Bounds on the magnetization of the Hubbard model of poly(2,5-furylene amine)

An infinite chain of C4H3NO units is modelled by one π orbital on each of the sites A, B, C, D (carbon); E (two-coordinate oxygen); F (NH). Each cell's bonds, with the far end's cell offset in brackets, are of four types:
  α: A–B, C–D, with t = 2.6
  β: B–C, with t = 2.2
  γ: D–F, F–A(1), with t = 2.1
  δ: A–E, D–E, with t = 1.8
Coordination numbers are 3 for A and D, and 2 for B, C, E and F.

  H = −Σ_bonds t T_ij + Σ_sites [(U/2) q_i² + ε q_i],

with T_ij = Σ_σ (c†_iσ c_jσ + h.c.) and q_i = n_i − Z_i. Here U = 6; ε = 0, Z = 1 on A, B, C and D; ε = −2, Z = 2 on E; ε = −1, Z = 2 on F. Energies are in eV. There are n = 4/3 electrons per site, or 8 per cell. Let m be twice the total Sᶻ per site, and e(m) the lowest energy per site at that m. How large can m be in a ground state, with and without a field term −b m?

Bounds are rounded outwards (lower ones down, upper ones up), the lines' intercepts down and trial values Φ up. Percentages come from the printed numbers, and the percentage of saturation is rounded up.

Lower bounds come from Anderson's argument. In a symmetry-averaged state equivalent terms have equal means, so one cell of H − μ Σ q_i − 2bSᶻ has the same mean as any cluster operator h with the same total coefficient for each type of term. That mean is at least the lowest level of h over all particle numbers, or the sum of these if several clusters share h. The equivalent sites are A ~ D and B ~ C. The coefficients are optimized on the sites C0 D0 E0 F0 (I) and A0 B0 C0 D0 (II), and then on A0 B0 C0 D0 E0 F0 A1, there with T_ij and S_i·S_j allowed on further pairs (S_i the spin at i), in 5 s a point. Sites are named by position, so B1 is site B of cell 1. Upper bounds are from matrix-product states of bond dimension up to 56. The gap between the two is given relative to the energy 1.4732 that the lowest trial state gains over uncorrelated sites, filled at random so as to minimize just the on-site terms. These have energy 0.

At m = 1/6, with sites numbered from 1 as listed, the coefficients on four sites, at μ = 1.42 and b = 1.43, round to
  h on I = −2.52 T_12 − 4.2 T_24 − 3.6 T_23 + 5.12 q_2² + 0.66 q_1² + 3 q_3² + 3 q_4² − 3.42 q_3 − 2.42 q_4 − 2.63 q_2 − 0.35 q_1 − 4.06 Sᶻ_2 − 2.7 Sᶻ_1 − 2.86 Sᶻ_3 − 2.86 Sᶻ_4.
  h on II = −2.68(T_12 + T_34)/2 − 2.2 T_23 + 0.88(q_1² + q_4²)/2 + 5.34(q_2² + q_3²)/2 − 0.21(q_1 + q_4)/2 − 2.49(q_2 + q_3)/2 − 1.66(Sᶻ_1 + Sᶻ_4)/2 − 3.02(Sᶻ_2 + Sᶻ_3)/2.
With 0, 1, 2, … electrons the lowest levels are about 44.44, 26.92, 13.52, 3.06, −2.47, −6.166, −6.170, −5.19, 2.80 on I; 8.92, 1.76, −2.23, −4.01, −4.512, −4.513, −3.31, −1.30, 3.52 on II. The proved minima give e ≥ [−6.1696 − 4.5131 + 1.43]/6 ≥ −1.5422. A separate certificate, not shown, has less rounded coefficients, and its own minima over all particle numbers give −1.5419.

At m = 5/9, the coefficients on four sites, at μ = 0.32 and b = 2.63, round to
  h on I = −4.21 T_12 − 4.2 T_24 − 3.6 T_23 + 5.97 q_2² + 2.56 q_1² + 3 q_3² + 3 q_4² − 2.32 q_3 − 1.32 q_4 − 0.38 q_2 − 0.55 q_1 − 9.29 Sᶻ_2 − 3.39 Sᶻ_1 − 5.26 Sᶻ_3 − 5.26 Sᶻ_4.
  h on II = −0.99(T_12 + T_34)/2 − 2.2 T_23 + 0.03(q_1² + q_4²)/2 + 3.44(q_2² + q_3²)/2 − 0.26(q_1 + q_4)/2 − 0.09(q_2 + q_3)/2 − 1.23(Sᶻ_1 + Sᶻ_4)/2 − 7.13(Sᶻ_2 + Sᶻ_3)/2.
The levels are about 40.74, 22.32, 8.80, 0.03, −6.13, −8.763, −8.771, −6.29, 7.60 on I; 3.82, −1.97, −3.54, −3.95, −4.182, −4.182, −4.03, −2.58, 3.12 on II. The proved minima give e ≥ [−8.7710 − 4.1824 + 2.63 × 10/3]/6 ≥ −0.6978. A separate certificate with less rounded coefficients gives −0.6975.

The table's other lower bounds, including all those on 7 sites, come from separate certificates that are not shown. Unless stated otherwise, what follows uses the better lower bound in each row. Full polarization is m = 2/3. Each certificate holds at every m, as a line of slope b below e(m).
m | lower bound, 4 sites | lower bound, 7 sites | upper bound | gap | the better bound's line
0 | −1.6924 | −1.4898 | −1.4732 | 1.1% | −1.4898
1/6 | −1.5419 | −1.3274 | −1.2717 | 3.8% | −1.5734 + 1.476m
1/3 | −1.2487 | −1.0696 | −1.0472 | 1.5% | −1.6706 + 1.803m
4/9 | −0.9809 | −0.8289 | −0.8066 | 1.5% | −1.8205 + 2.231m
1/2 | −0.8408 | −0.7047 | −0.6858 | 1.3% | −1.8262 + 2.243m
5/9 | −0.6975 | −0.5799 | −0.5645 | 1.0% | −1.8294 + 2.249m
2/3 | −0.3450 | −0.3273 | −0.3210 | 0.43% | –
At full polarization any large enough b will do, so no line is listed.

Without a field, no line may lie above a trial energy at the ground state's m. Here the state with m = 0 reaches −1.4732, so m ≤ (−1.4732 + 1.5734)/1.476 ≤ 0.07. That is 11% of saturation at most. By convexity and spin reversal e(0) is the minimum, so full polarization costs at least −0.3273 + 1.4732 = 1.1459 and at most −0.3210 + 1.4898 = 1.1688 eV per site. To beat the state with m = 1/3, saturation needs b ≥ (−0.3273 + 1.0472)/(1/3) ≥ 2.159.

In a field, m minimizes e − bm. A line a + sm and a trial value Φ of e − bm then require a + (s − b)m ≤ Φ.
  At b = 0.4 the state with m = 0 reaches −1.4732, so m ≤ (−1.4732 + 1.5734)/(1.476 − 0.4) ≤ 0.10.
  At b = 0.9 the state with m = 0 reaches −1.4732, so m ≤ (−1.4732 + 1.5734)/(1.476 − 0.9) ≤ 0.18.
  At b = 1.3 the state with m = 1/6 reaches −1.4883, so m ≤ (−1.4883 + 1.8205)/(2.231 − 1.3) ≤ 0.36.
  At b = 1.8 the state with m = 1/3 reaches −1.6472, so m ≥ (−1.6472 + 1.5734)/(1.476 − 1.8) ≥ 0.22 and m ≤ (−1.6472 + 1.8205)/(2.231 − 1.8) ≤ 0.41.

Convexity also brackets the field that holds a given m between chords:
  m = 1/6: b ≥ (−1.3274 + 1.4732)/(1/6) ≥ 0.87 and b ≤ (−1.0472 + 1.3274)/(1/6) ≤ 1.69
  m = 1/3: b ≥ (−1.0696 + 1.2717)/(1/6) ≥ 1.21 and b ≤ (−0.3210 + 1.0696)/(1/3) ≤ 2.25
  m = 4/9: b ≥ (−0.8289 + 1.0472)/(1/9) ≥ 1.96 and b ≤ (−0.3210 + 0.8289)/(2/9) ≤ 2.29
  m = 1/2: b ≥ (−0.7047 + 1.0472)/(1/6) ≥ 2.05 and b ≤ (−0.3210 + 0.7047)/(1/6) ≤ 2.31
  m = 5/9: b ≥ (−0.5799 + 1.0472)/(2/9) ≥ 2.10 and b ≤ (−0.3210 + 0.5799)/(1/9) ≤ 2.34